A spin glass with unequal bonds on the square-octagon lattice, repeating every 16 sites

The infinite square-octagon lattice consists of the integer points (x, y) with exactly one coordinate divisible by 3, with metric R² = x² + y². Spins σ = ±1 have H = −Σ J σσ′, with bonds on the pairs at R² = 1 and those at 2. The couplings have periods (6,0) and (0,6). A cell's sites are a (1,0), b (2,0), c (4,0), d (5,0), e (0,1), f (3,1), g (0,2), h (3,2), i (1,3), j (2,3), k (4,3), l (5,3), m (0,4), n (3,4), o (0,5), p (3,5). Two letters name a bond, which may cross into the next cell. Unless listed, J = 1.

Sample 1: J = −1 on do, im, mo, np; J = −3 on ae, hk; J = 3 on ao, eg, fh.
Sample 2: J = −1 on bf, hj, lm; J = −2 on ab; J = 2 on ae, ao, de, jn, mo; J = −3 on cf, cp, kn; J = 3 on bp, cd, gl, kl, np.
Sample 3: J = −1 on kn, lm; J = 2 on bf, cd, ij; J = −3 on cf, eg; J = 3 on bp, cp, gl, jn.

Bound each sample's ground-state energy per cell, E₀, over all configurations of the infinite lattice.

Per cell, E = −S + 2W, where S is the sum of the strengths |J|, and W is that sum over the broken (positive) terms. A loop with a negative product of J is frustrated: it must break a bond. If such loops are weighted so that those through each term add to at most its strength, their total weight is at most W. Those tried here repeat no letter, and loops must close in the infinite lattice.

Sample 1 has S = 34. Its shortest candidates have 4 terms (giml, hjnk), and the best weights give W ≥ 2. Breaking gi, hj in every cell would pay for these, but gives abpnjimo no break. Allowing up to 8 terms (6 candidates) gives 3.
The certificate puts weight 1/2 on giml, hjnk, abpnjimo, abfhjige, cdomlknp, cdeglkhf. So E₀ ≥ −34 + 2·3 = −28.
Setting σ = −1 only on a, b, c, f, h, o, p breaks cd, hj, im, so W = 3 and E₀ = −28. The shortest loops proved 67% of W. A ground state can break terms with spare strength only at zero density, and here these are ae, ao, bf, bp, cf, cp, de, do, eg, fh, hk.

Sample 2 has S = 46. Its shortest candidates have 4 terms (bfcp, giml), and the best weights give W ≥ 2. Breaking bf, gi in every cell would pay for these, but gives abpnjimo no break. Allowing up to 8 terms (6 candidates) gives 4.
The certificate puts weight 1 on bfcp, abpnjimo, cdomlknp, cdeglkhf. So E₀ ≥ −46 + 2·4 = −38.
Setting σ = −1 only on b, f, j, n, p breaks bf, fh, ij, lm, so W = 4 and E₀ = −38. The shortest loops proved 50% of W. Strength is spare on ab, ae, ao, bp, cd, cf, cp, de, gi, gl, hj, jn, kl, kn, np.

Sample 3 has S = 39. Its shortest candidates have 4 terms (bfcp, giml, hjnk), and the best weights give W ≥ 4.
The certificate puts weight 2 on bfcp; 1 on giml, hjnk. So E₀ ≥ −39 + 2·4 = −31.
Setting σ = −1 only on f, g, h, k, l breaks bf, gi, hj, so W = 4 and E₀ = −31. Strength is spare on ab, ae, ao, bp, cd, cf, cp, de, do, eg, fh, gl, ij, jn, kl, mo, np.

All this took 0.1 s.